Hydrogen in a hard sphere with a rhombic field and an electric field

In atomic units and without spin, H = ½p² − 1/r + 0.02(x² − y²) + 0.3z in the continuum ball r < 4, with ψ = 0 at its wall. Enclose E, the lowest level with L_z ≡ 0 mod 2 and even parity in y. Levels are counted within that sector.

Bounds are rounded outwards (lower ones and floors down, upper ones up). Gaps come from the printed numbers.

Split off U = 0.02(x² − y²) + 0.3z, which is at least −0.32 − 1.2 = −1.52 in the ball. The rest separates, and local energies bound its first levels:
level | orbital (m) | at least | with U = −1.52
1 | 1s | −0.4833 | −2.0033
2 | 2p (0) | 0.1435 | −1.3765
3 | 2s | 0.4202 | −1.0998
4 | 3d (0) | 0.6213 | −0.8987
5 | 3d (2) | 0.6213 | −0.8987
6 | 4f (0) | 1.1430 | −0.3770
7 | 4f (2) | 1.1430 | −0.3770
8 | 3p (0) | 1.2615 | −0.2585
9 | 5g (0) | 1.7299 | 0.2099

Try f = (4 − r)Y(0, 0), where Y(ℓ, m) are normalized spherical harmonics with Condon–Shortley signs, taken real and going as cos mφ.
  (x² − y²)Y(0, 0) = r²[(2√15/15)Y(2, 2)], and ⟨r²⟩ = 32/7.
  zY(0, 0) = r[(√3/3)Y(1, 0)], and ⟨r⟩ = 2.
With ⟨½p²⟩ = 5/16 and ⟨1/r⟩ = 5/8, E ≤ 0.3125 − 0.625 ≤ −0.3125, and the variance is 0.3162. Temple's bound E ≥ ⟨H⟩ − variance/(ρ − ⟨H⟩) needs a floor ρ under level 2 but above ⟨H⟩, and −1.3765 is too low.

To raise it, replace U by sU − 1.52(1 − s), so that every level rises with s. A floor ρ for one level then stays valid at larger s. There, each negative root of (H − ρ)v = μ(H − ρ)²v in a basis gives a floor ρ + 1/μ for one of the levels below (Lehmann). With 308 polynomials, and each s chosen beforehand from their Ritz values:
s | floor used | new floors, from level 1 | seconds, given the matrices
0.3 | 0.2099 for level 9 | −1.5572, −0.9592, −0.6308, −0.4644, −0.4408, 0.0578, 0.0902, 0.1889 | 0.03
0.35 | 0.1889 for level 8 | −1.4848, −0.8956, −0.5522, −0.3930, −0.3665, 0.1290, 0.1673 | 0.03
0.65 | 0.1290 for level 6 | −1.0636, −0.5322, −0.1056, 0.0337, 0.0746 | 0.02
0.7 | 0.0337 for level 4 | −0.9958, −0.4734, −0.0369 | 0.03
1 | −0.0369 for level 3 | −0.6059, −0.1225 | 0.02
With ρ = −0.1225 as the floor for level 2, the single function f gives E ≥ −0.31250 − 0.3162/0.19 ≥ −2.0. Three orthogonal functions, each normalized, do better:
function | row of H | row of H² | coefficient
(4 − r)Y(0, 0) | −0.3125, 0.3703, 0 | 0.4138, 0.0405, 0.1451 | 5
r(4 − r)Y(1, 0) | 0.3703, 0.2188, 0.4000 | 0.0405, 0.5812, 0.4500 | −3
r²(4 − r)Y(2, 0) | 0, 0.4000, 0.7500 | 0.1451, 0.4500, 1.5241 | 1
That mixture has ⟨H⟩ ≈ −18.6023/35 ≈ −0.5315, ⟨H²⟩ ≈ 14.6359/35 ≈ 0.4182 and variance 0.136, so −0.87 ≤ E ≤ −0.53.

Lehmann's lower bound is Temple's for the best mixture. Here it and Ritz's upper bound use polynomials in r, x, y and z that vanish at the wall, and Δ ≈ 0.483 is the distance to level 2.
degree | functions | Lehmann from −0.1225 | Ritz | gap/Δ | seconds, given the matrices
1 | 1 | −2.0 | −0.3 | 3.5 | 0.003
2 | 3 | −0.90 | −0.54 | 0.75 | 0.002
3 | 7 | −0.72 | −0.59 | 0.27 | 0.003
4 | 13 | −0.618 | −0.605 | 0.027 | 0.002
5 | 22 | −0.60645 | −0.60575 | 0.0014 | 0.003
7 | 50 | −0.6058030 | −0.6058000 | 6.2e-6 | 0.004
9 | 95 | −0.605800187 | −0.605800175 | 2.5e-8 | 0.006
The first floor, −1.3765, is below E itself.

The best function has ⟨x² − y²⟩ ≈ −0.117 (f has 0) and ⟨z⟩ ≈ −0.897 (f has 0), and its largest weights are 0.8036 on Y(0, 0), 0.1767 on Y(1, 0), 0.0176 on Y(2, 0), 9.7e-4 on Y(3, 0) and 8.4e-4 on Y(2, 2) (uncertified).

Scaling the applied fields:
factor | steps in s | level 2's floor before | after | lower | upper
0.1 | 1 | −0.0085 | 0.1388 | −0.484348 | −0.484346
0.3 | 2 | −0.3125 | 0.1048 | −0.493107 | −0.493106
0.7 | 3 | −0.9205 | −0.0585 | −0.539797 | −0.539796
1 | 5 | −1.3765 | −0.1225 | −0.605801 | −0.605800
1.3 | 5 | −1.8325 | −0.5316 | −0.703674 | −0.703673